A bulk donor with Rashba coupling, in an in-plane Zeeman field

In effective atomic units, H = ½p² + 0.6(σ_xp_y − σ_yp_x) − 0.2σ_x − 1/r, with Pauli matrices σ. Enclose E, the lowest level with even parity under x → −x combined with σ_x and odd parity in z, in the 3D continuum.

Bounds are rounded outwards (lower ones down, upper ones up). Gaps and percentages come from the printed numbers.

Without the attraction, H₀ has the lowest band ½p² − √((0.6p_y − 0.2)² + (0.6p_x)²). At its minimum the spin lies along the field, and the energy is E₀ = −0.6²/2 − 0.2 = −0.38. Below, a label (m, spin) stands for its normalized projection on the mirror sector.

Absorbing the coupling into a matrix gauge field costs at most (0.36 + 0.36)/2, so the diamagnetic inequality in z > 0 gives E ≥ −0.125 − 0.36 − 0.2 = −0.685. Giving 0.225p² to the attraction puts its lowest level in this sector, n = 2, at −0.125/0.45. Then the band of H₀ − 0.225p² starts at −0.6²/1.1 − 0.2 = −29/55. Together, E ≥ −0.8051. From above, the trial function r e^(−λr) with nℓ, m, spin = 2p, 0, ↑ has ⟨H⟩ = 0.5λ² − 0.5λ − 0.2, and λ = 0.5 gives E ≤ −0.325.

To prove E ≥ ε, show that H − ε has no negative eigenvalue. For a share t of the kinetic energy, write H − ε = [t(p² + λ²)/2 − 1/r] + W. The bracket is diagonal in the Sturmians, which are Coulomb functions with the common exponent λ and ⟨1/r⟩ = 1. Its entries are tλn − 1, with n = radial nodes + ℓ + 1, so only the first few are negative. If W ≥ 0, then W ≥ WP(PWP)⁻¹PW for any projector P (Aronszajn), and with P on a few Sturmians that leaves a finite matrix. For one function φ, with w = ⟨s, Wφ⟩ on each Sturmian s, the determinant changes sign, so that one negative eigenvalue is lifted, if ⟨φ, Wφ⟩ + Σw²/(tλn − 1) < 0. Sturmians left out of a table have w = 0.

Take t = 0.38, λ = 1 and ε = −0.7. Then the band of H₀ − 0.19p² starts at −0.6²/1.24 − 0.2 = −76/155. That is at least ε + tλ²/2 = −0.51, so W ≥ 0. For the single Sturmian φ with nℓ, m, spin = 2p, 0, ↑,
  Wφ = [1.24/r + 0.2 + 0.6(σ_xp_y − σ_yp_x) − 0.2σ_x]φ.
The table has each operator's element between s and φ at λ = 1. By scaling, w is their sum with the weights 0.2, 0.6 and −0.2, plus 1.24 for s = φ.
s (nℓ, m, spin) | overlap | σ_xp_y − σ_yp_x | σ_x | w | tλn − 1 | w²/(tλn − 1)
2p, 0, ↑ | 2 | 0 | 2 | 1.240 | −0.24 | −6.407
3p, 0, ↑ | −1 | 0 | −1 | 0 | 0.14 | 0
3d, 1, ↓ | 0 | −√2 | 0 | −0.8485 | 0.14 | 5.143
The last column and ⟨φ, Wφ⟩ = 1.240 add up to −0.024 < 0. That lifts the bracket's only negative entry, so E ≥ −0.7.

Now P takes all Sturmians with n ≤ N. The upper bound is Rayleigh–Ritz's in the same shells, with its own λ, and both are checked in interval arithmetic.
N | functions | λ | t | lower | upper | gap/binding | seconds, given λ
2 | 1 | 1 | 0.38 | −0.70 | −0.32 | 2.6 | 0.009
3 | 4 | 0.95 | 0.32 | −0.610 | −0.459 | 1.0 | 0.01
4 | 10 | 0.8 | 0.32 | −0.568 | −0.501 | 0.46 | 0.01
6 | 35 | 0.8 | 0.267 | −0.5316 | −0.5229 | 0.060 | 0.02
8 | 84 | 0.8 | 0.26 | −0.52649 | −0.52575 | 0.0051 | 0.02
11 | 220 | 0.8 | 0.25 | −0.5260811 | −0.5260652 | 1.1e-4 | 0.07
15 | 560 | 0.8 | 0.25 | −0.526072543 | −0.526072479 | 4.4e-7 | 0.5
The binding energy obeys 0.146072479 ≤ E₀ − E ≤ 0.146072543, and relative gaps use its lower end. The earlier lower bounds fall short of the best upper one by 109% (diamagnetic inequality), 191% (shared kinetic energy) and 119% (one-function projection).

Perturbation theory from −1/8 adds −0.2 at first order, and −0.36 (ℓ = 2) at second order. Its total, −0.685, is below the best lower bound by 109% of the binding energy.

Keeping only the lowest angular momenta, at N = 11 and the same λ, with t searched afresh:
max ℓ | its weight in ψ at N = 15 (uncertified) | lower | upper
1 | 0.3285 | −0.71 | −0.32
2 | 0.3572 | −0.605 | −0.463
3 | 0.1934 | −0.568 | −0.503
4 | 0.0801 | −0.542 | −0.5185
5 | 0.0282 | −0.5309 | −0.5235

The best Ritz function's moments (uncertified), with the first trial's in brackets, are ⟨1/r⟩ ≈ 0.287 (0.250), ⟨r⟩ ≈ 4.34 (5.00), ⟨σ_xp_y − σ_yp_x⟩ ≈ −0.646 (0) and ⟨σ_x⟩ ≈ 0.945 (1.00).

Other levels, bounded the same way:
sector | level | lower | upper | level − E ≥ | ≤
even mirror parity, even in z | 1 | −0.95988 | −0.95987 | −0.43381 | −0.43379
odd mirror parity, even in z | 1 | −0.69831 | −0.69829 | −0.17224 | −0.17221
odd mirror parity, odd in z | 1 | −0.46255 | −0.46238 | 0.06352 | 0.06370

Varying the Zeeman field:
Zeeman field | E₀ | binding at least | at most
0 | −0.18 | 0.17529 | 0.17530
0.1 | −0.28 | 0.15377 | 0.15378
0.2 | −0.38 | 0.14607 | 0.14608
0.4 | −0.58 | 0.13903 | 0.13904
0.8 | −0.98 | 0.13354 | 0.13355